The curvature of the energy in N for atoms coupled to cavities on a star with six arms

The bonds ⟨ij⟩ are 1–2, 1–3, 1–4, 1–5, 1–6, 1–7. N bosonic excitations hop by −Σ t(bᵢ†bⱼ + bⱼ†bᵢ). On sites 2, 3, 4, 5, 6 and 7 a two-level atom holds at most one, at energy δ, and elsewhere a cavity holds any number, at energy 0. With E(N) the lowest eigenvalue, is G = E(N + 1) + E(N − 1) − 2E(N) positive?
  (a) N = 2; t = 1; δ = −2
  (b) N = 2; t = 1; δ = −4

Bounds are rounded outwards (lower ones down, upper ones up). Percentages come from the rounded numbers as printed.

(a) Take N = 1. Use the symmetric wavefunction ψ of the N positions, labelled by the sites' occupations. A hop from a site with n bosons then carries a factor n. No off-diagonal element is positive, so by Perron–Frobenius some ground state is nonnegative and has every symmetry. Up to the site permutations (2 3 4 5 6 7) and (2 3), the amplitudes (with their weights) are ψ₁ on 1000000 (1), ψ₂ on 0100000 (6). The weight w counts the configurations that share an amplitude, times N!/Π nᵢ!. H is symmetric for the squared norm Σ wψ², and ⟨H⟩ = Σ wψ(Hψ)/Σ wψ². On the amplitudes, H acts as
  (Hψ)₁ = −6ψ₂
  (Hψ)₂ = −ψ₁ − 2ψ₂
For any positive ψ, the lowest level is a weighted average of the entry-by-entry ratios Hψ/ψ, as the overlap of ψ with that nonnegative ground state shows. So the least ratio is a lower bound (Barta), while ⟨H⟩ is an upper bound. ψ = (28, 17) gives Hψ = (−102, −62), with ratios of about −3.64, −3.65. The least gives E(1) ≥ −62/17 ≥ −3.6471, and ⟨H⟩ = (−2856 − 6324)/(784 + 1734) = −4590/1259 ≤ −3.6457.

Take N = 2. The amplitudes (with their weights) are ψ₁ on 2000000 (1), ψ₂ on 1100000 (12), ψ₃ on 0110000 (30). Now
  (Hψ)₁ = −12ψ₂
  (Hψ)₂ = −ψ₁ − 2ψ₂ − 5ψ₃
  (Hψ)₃ = −2ψ₂ − 4ψ₃
ψ = (36, 21, 14) gives Hψ = (−252, −148, −98), with ratios of about −7, −7.05, −7. The least gives E(2) ≥ −148/21 ≥ −7.0477, and ⟨H⟩ = (−9072 − 37296 − 41160)/(1296 + 5292 + 5880) = −7294/1039 ≤ −7.0202.

Take N = 3. The amplitudes (with their weights) are ψ₁ on 3000000 (1), ψ₂ on 2100000 (18), ψ₃ on 1110000 (90), ψ₄ on 0111000 (120). Now
  (Hψ)₁ = −18ψ₂
  (Hψ)₂ = −ψ₁ − 2ψ₂ − 10ψ₃
  (Hψ)₃ = −2ψ₂ − 4ψ₃ − 4ψ₄
  (Hψ)₄ = −3ψ₃ − 6ψ₄
ψ = (34, 19, 12, 9) gives Hψ = (−342, −192, −122, −90), with ratios of about −10.06, −10.11, −10.17, −10. The least gives E(3) ≥ −61/6 ≥ −10.1667, and ⟨H⟩ = (−11628 − 65664 − 131760 − 97200)/(1156 + 6498 + 12960 + 9720) ≤ −10.0959.

Hence G ≥ −10.1667 − 3.6471 − 2·(−7.0202) = 0.2266 and G ≤ −10.0959 − 3.6457 − 2·(−7.0477) = 0.3538, a range of 43% of the uncertified numerical value 0.298. So G > 0, and at any chemical potential μ strictly between −3.3731 and −3.1465, E − μN is lower at N = 2 than at 1 or 3.

(b) Take N = 1. Up to the site permutations (2 3 4 5 6 7) and (2 3), the amplitudes (with their weights) are ψ₁ on 1000000 (1), ψ₂ on 0100000 (6). Now
  (Hψ)₁ = −6ψ₂
  (Hψ)₂ = −ψ₁ − 4ψ₂
ψ = (7, 6) gives Hψ = (−36, −31), with ratios of about −5.14, −5.17. The least gives E(1) ≥ −31/6 ≥ −5.1667, and ⟨H⟩ = (−252 − 1116)/(49 + 216) = −1368/265 ≤ −5.1622.

Take N = 2. The amplitudes (with their weights) are ψ₁ on 2000000 (1), ψ₂ on 1100000 (12), ψ₃ on 0110000 (30). Now
  (Hψ)₁ = −12ψ₂
  (Hψ)₂ = −ψ₁ − 4ψ₂ − 5ψ₃
  (Hψ)₃ = −2ψ₂ − 8ψ₃
ψ = (40, 33, 32) gives Hψ = (−396, −332, −322), with ratios of about −9.9, −10.06, −10.06. The least gives E(2) ≥ −161/16 = −10.0625, and ⟨H⟩ = (−15840 − 131472 − 309120)/(1600 + 13068 + 30720) ≤ −10.0562.

Take N = 3. The amplitudes (with their weights) are ψ₁ on 3000000 (1), ψ₂ on 2100000 (18), ψ₃ on 1110000 (90), ψ₄ on 0111000 (120). Now
  (Hψ)₁ = −18ψ₂
  (Hψ)₂ = −ψ₁ − 4ψ₂ − 10ψ₃
  (Hψ)₃ = −2ψ₂ − 8ψ₃ − 4ψ₄
  (Hψ)₄ = −3ψ₃ − 12ψ₄
ψ = (20, 16, 15, 17) gives Hψ = (−288, −234, −220, −249), with ratios of about −14.4, −14.625, −14.67, −14.65. The least gives E(3) ≥ −44/3 ≥ −14.6667, and ⟨H⟩ = (−5760 − 67392 − 297000 − 507960)/(400 + 4608 + 20250 + 34680) ≤ −14.6503.

Hence G ≥ −14.6667 − 5.1667 − 2·(−10.0562) = 0.279 and G ≤ −14.6503 − 5.1622 − 2·(−10.0625) = 0.3125, a range of 11% of the numerical value 0.300. So G > 0, and at any chemical potential μ strictly between −4.8895 and −4.6105, E − μN is lower at N = 2 than at 1 or 3.